The mixture A₄B₂C in a two-dimensional trap, with Coulomb forces

Four bosons A of mass 1, two bosons B of mass 1 and one particle C of mass 6 move in ℝ², each with p²/2m + ½mx² (ħ = ω = 1). A pair at distance r has V = 2.25/r for AA, V = 0.75/r for AB, V = 2.25/r for AC, V = 0.25/r for BB and V = 0.75/r for BC. E is the ground-state energy.

Bounds, including those on the pairs' levels, are rounded outwards (lower ones down, upper ones up). The gap and its percentage come from the printed numbers.

The total mass is 4 + 2 + 6 = 12. Post's identity makes H − 1 a sum of pair terms ½wp² + ½kr² + V, with k = mm′/12 and w = (m + m′)²/(12mm′). Bazley's projection certifies their levels.
pair | number | k | w | √(wk) | first order | level ≥
AA | 6 | 1/12 | 1/3 | 0.1667 | 0.1667 + 2.8200 | 1.2681
AB | 8 | 1/12 | 1/3 | 0.1667 | 0.1667 + 0.9400 | 0.6823
AC | 4 | 1/2 | 49/72 | 0.5833 | 0.5833 + 3.6922 | 2.5406
BB | 1 | 1/12 | 1/3 | 0.1667 | 0.1667 + 0.3133 | 0.3967
BC | 2 | 1/2 | 49/72 | 0.5833 | 0.5833 + 1.2307 | 1.4634
So E ≥ 1 + 6 × 1.2681 + 8 × 0.6823 + 4 × 2.5406 + 0.3967 + 2 × 1.4634 = 27.5529.

The internal kinetic energy of A₄ and B₂ can be reshared, since any normalized mix of pᵢ − P/N, pⱼ − P′/N′ and two species' relative momentum is conjugate to r, with P and P′ their total momenta. A share s from N bosons of total mass M gives like pairs w = 4s/M, and n unlike pairs √w = Σ√(s(N − 1)²/Mn) + √((M + M′)²/12MM′n). A gives 0.34 (was 1/3) to AA, 0.16 (was 1/6) to AB and 0.5 (was 1/2) to AC; B gives 0.36 (was 1/3) to AB, 0.16 (was 1/6) to BB and 0.48 (was 1/2) to BC (0.99 s to optimize).
pair | w, rounded down | √(wk) | first order | level ≥
AA | 0.34 × 1 ≥ 0.34000 | 0.1683 | 0.1683 + 2.8060 | 1.2696
AB | [√(0.16 × 9/32) + √(0.36 × 1/16) + √(3/64)]² ≥ 0.33482 | 0.1670 | 0.1670 + 0.9389 | 0.6827
AC | [√(0.5 × 9/16) + √(25/288)]² ≥ 0.68055 | 0.5833 | 0.5833 + 3.6922 | 2.5406
BB | 0.16 × 2 ≥ 0.32000 | 0.1633 | 0.1633 + 0.3165 | 0.3941
BC | [√(0.48 × 1/4) + √(2/9)]² ≥ 0.66882 | 0.5783 | 0.5783 + 1.2361 | 1.4595
Now E ≥ 1 + 6 × 1.2696 + 8 × 0.6827 + 4 × 2.5406 + 0.3941 + 2 × 1.4595 = 27.5547.

From above take exp(−½Σar²), with a = −0.0323 for AA, 0.0286 for AB, 0.257 for AC, 0.0521 for BB and 0.269 for BC. A pair has ⟨r²⟩ = R and ⟨1/r⟩ = √(π/R), where R is its resistance in a network of conductances a. Modes within A have stiffness −4 × 0.0323 + 2 × 0.0286 + 1 × 0.257 = 0.185 and within B have stiffness 4 × 0.0286 + 2 × 0.0521 + 1 × 0.269 = 0.4876. Energies are rounded up.
pair | R | (1/2)a(1/m + 1/m′) | (1/2)kR | ⟨V⟩ | all such pairs
AA | 2/0.185 ≈ 10.81 | −0.0323 | 0.4505 | 1.2130 | 9.7872
AB | (3/4)/0.185 + (1/2)/0.4876 + 1/0.5820 ≈ 6.798 | 0.0286 | 0.2833 | 0.5099 | 6.5744
AC | (3/4)/0.185 + 1/1.18853 ≈ 4.8954 | 0.1500 | 1.2239 | 1.8025 | 12.7056
BB | 2/0.4876 ≈ 4.102 | 0.0521 | 0.1710 | 0.2188 | 0.4419
BC | (1/2)/0.4876 + 1/0.72515 ≈ 2.4045 | 0.1570 | 0.6012 | 0.8573 | 3.2310
With the centre of mass, E ≤ 33.7401.

So 27.5547 ≤ E ≤ 33.7401. The gap 6.1854 is 30% of the trial state's Σ|⟨V⟩| = 20.5, and resharing gained little. Gaussians of the unrounded widths overshoot the reshared levels by totals of 2.4578 for AA, 1.0810 for AB, 2.2212 for AC, 0.0347 for BB and 0.2762 for BC, leaving 0.1145 for the trial state's extra kinetic energy and rounding.

Scaling every V gives:
V for AB | A's share to AB | Post | reshared | upper
0.15/r | 0.16 | 13.223 | 13.224 | 14.164
3/r | 0.17 | 60.282 | 60.282 | 81.130